Stretching zero-point energy of isopropyl formate

Consider the 8 bonds to hydrogen of isopropyl formate (SMILES CC(C)OC=O), with the dihedrals O–C–O–C near 0° and H–C–O–C near 35°, leaving out all other motion: 1 is C–H (1.112 Å, a = 1.94 Å⁻¹); 2 is C–H (1.101 Å, a = 1.96 Å⁻¹); 3 is C–H (1.100 Å, a = 1.93 Å⁻¹); 4 is C–H (1.102 Å, a = 1.93 Å⁻¹); 5 is C–H (1.101 Å, a = 1.93 Å⁻¹); 6 is C–H (1.101 Å, a = 1.93 Å⁻¹); 7 is C–H (1.102 Å, a = 1.93 Å⁻¹); 8 is C–H (1.100 Å, a = 1.92 Å⁻¹). With Δrᵢ a bond's extension and aᵢ its Morse parameter, let xᵢ = aᵢΔrᵢ ∈ ℝ, pᵢ = −i∂/∂xᵢ and yᵢ = 1 − exp(−xᵢ). Wilson's kinetic matrix and B3LYP/def2-SVP force constants, rounded and without couplings under 0.4%, give symmetric matrices g and f. In cm⁻¹, H = p·gp + y·fy, with

p·gp = 68.2p₁² + 69.7p₂² + 67.5(p₃² + p₄² + p₅² + p₆² + p₇²) + 66.8p₈² − 3.3(p₃p₄ + p₃p₅ + p₄p₅ + p₆p₇) − 3.2p₆p₈ − 3.4p₇p₈,
y·fy = 33800y₁² + 34300y₂² + 36000y₃² + 35700(y₄² + y₇²) + 35900y₅² + 35800y₆² + 36600y₈² + 300y₃y₄.

Bound its lowest eigenvalue E. All claims are about this model, not about experiment.

Bounds, including any figure marked "at least", are rounded outwards (lower ones down, upper ones up); within lower bounds, ε and d·η/2 are rounded up, and the bonds' energies down. The percentages below come from the printed numbers.

Uncoupled, each bond would be a Morse oscillator with energy √(gᵢᵢfᵢᵢ) − gᵢᵢ/4, in all 1501.225 + 1528.767 + 1541.971 + 1535.462 + 1539.804 + 1537.635 + 1535.462 + 1546.911 = 12267.237. Since |2gᵢⱼpᵢpⱼ| ≤ ε(gᵢᵢpᵢ² + gⱼⱼpⱼ²) for ε = |gᵢⱼ|/√(gᵢᵢgⱼⱼ), and likewise for f, paying for the cross terms leaves the shares (1, 1, 0.95, 0.95, 0.95, 0.951, 0.949, 0.95) of the gᵢᵢ and (1, 1, 0.995, 0.995, 1, 1, 1, 1) of the fᵢᵢ. So E ≥ 1501.22 + 1528.76 + 1499.54 + 1493.21 + 1501.23 + 1499.89 + 1496.21 + 1508.15 = 12028.21, and with one quantum in bond 4 the next level is at least 14918.44.

Completing a square with any vector field F(x) gives p·gp ≥ div F − F·g⁻¹F. Take F = N(y − η) for a matrix N with diagonal d, so that div F = Σdᵢ(1 − yᵢ), and put η = f⁻¹d/2. What remains is a quadratic form, and

E ≥ tr N − d·η/2 whenever f − Nᵀg⁻¹N ⪰ 0.

For N = diag(1518.2, 1546.1, 1523.5, 1517, 1518.1, 1516.4, 1513.1, 1524.8) that matrix has the pivots 3.35, 4.09, 1570, 1250, 3.31, 1690, 1310, 7.33, and E ≥ 12177.2 − 130.60. The choice N = √(gf) makes the matrix vanish. Its trace is half the sum of the harmonic frequencies 3035.5, 3036.6, 3038.8, 3092.4, 3141.3, 3144.7, 3154.0, 3159.3, which before their rounding is at least 12401.281. It has d = (1518.28, 1546.19, 1558.57, 1552.06, 1556.44, 1554.28, 1552.09, 1563.37) and η = (0.0225, 0.0225, 0.0216, 0.0216, 0.0217, 0.0217, 0.0217, 0.0214), whose unrounded values give d·η/2 ≤ 135.377.

From above, take the product of exp(−bᵢ(1 − mᵢ)xᵢ + bᵢyᵢ), with b = (22.26, 22.18, 23.09, 23, 23.06, 23.03, 23, 23.41) and means ⟨y⟩ = m = (0.0225, 0.0225, 0.0216, 0.0217, 0.0217, 0.0217, 0.0217, 0.0214). Its energy is 6065.78 (kinetic) + 6066.04 (variances) + 135.56 (m·fm). Ritz's method multiplies it by polynomials in y. Each distance below is to the best opposite bound, 12265.915981 or 12265.915983, relative to the anharmonic correction 135.377.

method | bound | distance | time
N diagonal | ≥ 12046.60 | 162% | 40 ms
N on bonds that meet (20 entries) | ≥ 12265.904 | 0.0089% | 40 ms
N full (64 entries) | ≥ 12265.904 | 0.0089% | 10 ms
degree 0 (1 function) | ≤ 12267.4 | 1.1% | 60 ms
degree 2 (45 functions) | ≤ 12265.938 | 0.016% | 60 ms
degree 4 (495 functions) | ≤ 12265.916018 | 2.7×10⁻⁵% | 90 ms
degree 6 (3003 functions) | ≤ 12265.915983 | 1.5×10⁻⁶% | 600 ms

Temple's inequality, with the variance 0.002165 at degree 6 and the next level's bound 14918.44, gives E ≥ 12265.915981. That beats the full N. So 12265.915981 ≤ E ≤ 12265.915983 for isopropyl formate, and the uncoupled value is too high by at least 1.3.

Forcing some entries of N to zero, and maximizing its trace again, shows what the 5 kinds of pair with the largest |NᵢⱼNⱼᵢ| are worth; the loss is the fall in the lower bound. Couplings are relative to the geometric mean of the diagonal, and the correlation of the y's is the Ritz state's.

pairs | bonds | in g | in f | correlation | loss
(7,8) | C–H, C–H | −0.025 | 0 | −0.013 | 39
(3,5) | C–H, C–H | −0.024 | 0 | −0.012 | 37
(4,5) | C–H, C–H | −0.024 | 0 | −0.012 | 37
(6,7) | C–H, C–H | −0.024 | 0 | −0.012 | 37
(6,8) | C–H, C–H | −0.024 | 0 | −0.012 | 37

For other masses, recalculate the full N, and the Ritz value at degree 6 with b and m adapted to the new g. A deuteron on bond 1 makes g₁₁ = 36.75 and 11870.010 ≤ E ≤ 11870.021. A deuteron on bond 2 makes g₂₂ = 37.6 and 11863.378 ≤ E ≤ 11863.390. A deuteron on bond 3 makes g₃₃ = 36.37 and 11858.779 ≤ E ≤ 11858.792. A deuteron on bond 4 makes g₄₄ = 36.37 and 11860.511 ≤ E ≤ 11860.524. A deuteron on bond 5 makes g₅₅ = 36.37 and 11859.404 ≤ E ≤ 11859.417. A deuteron on bond 6 makes g₆₆ = 36.37 and 11859.988 ≤ E ≤ 11860.001. A deuteron on bond 7 makes g₇₇ = 36.37 and 11860.550 ≤ E ≤ 11860.563. A deuteron on bond 8 makes g₈₈ = 35.99 and 11857.432 ≤ E ≤ 11857.445. In this model deuterium therefore prefers bond 8 (C–H), by at least 1.3 cm⁻¹.

Gaps and ratios use the printed bounds unless stated. Intermediate decimals and uncertified values are each rounded from full precision. The final lower bound is from Temple's inequality.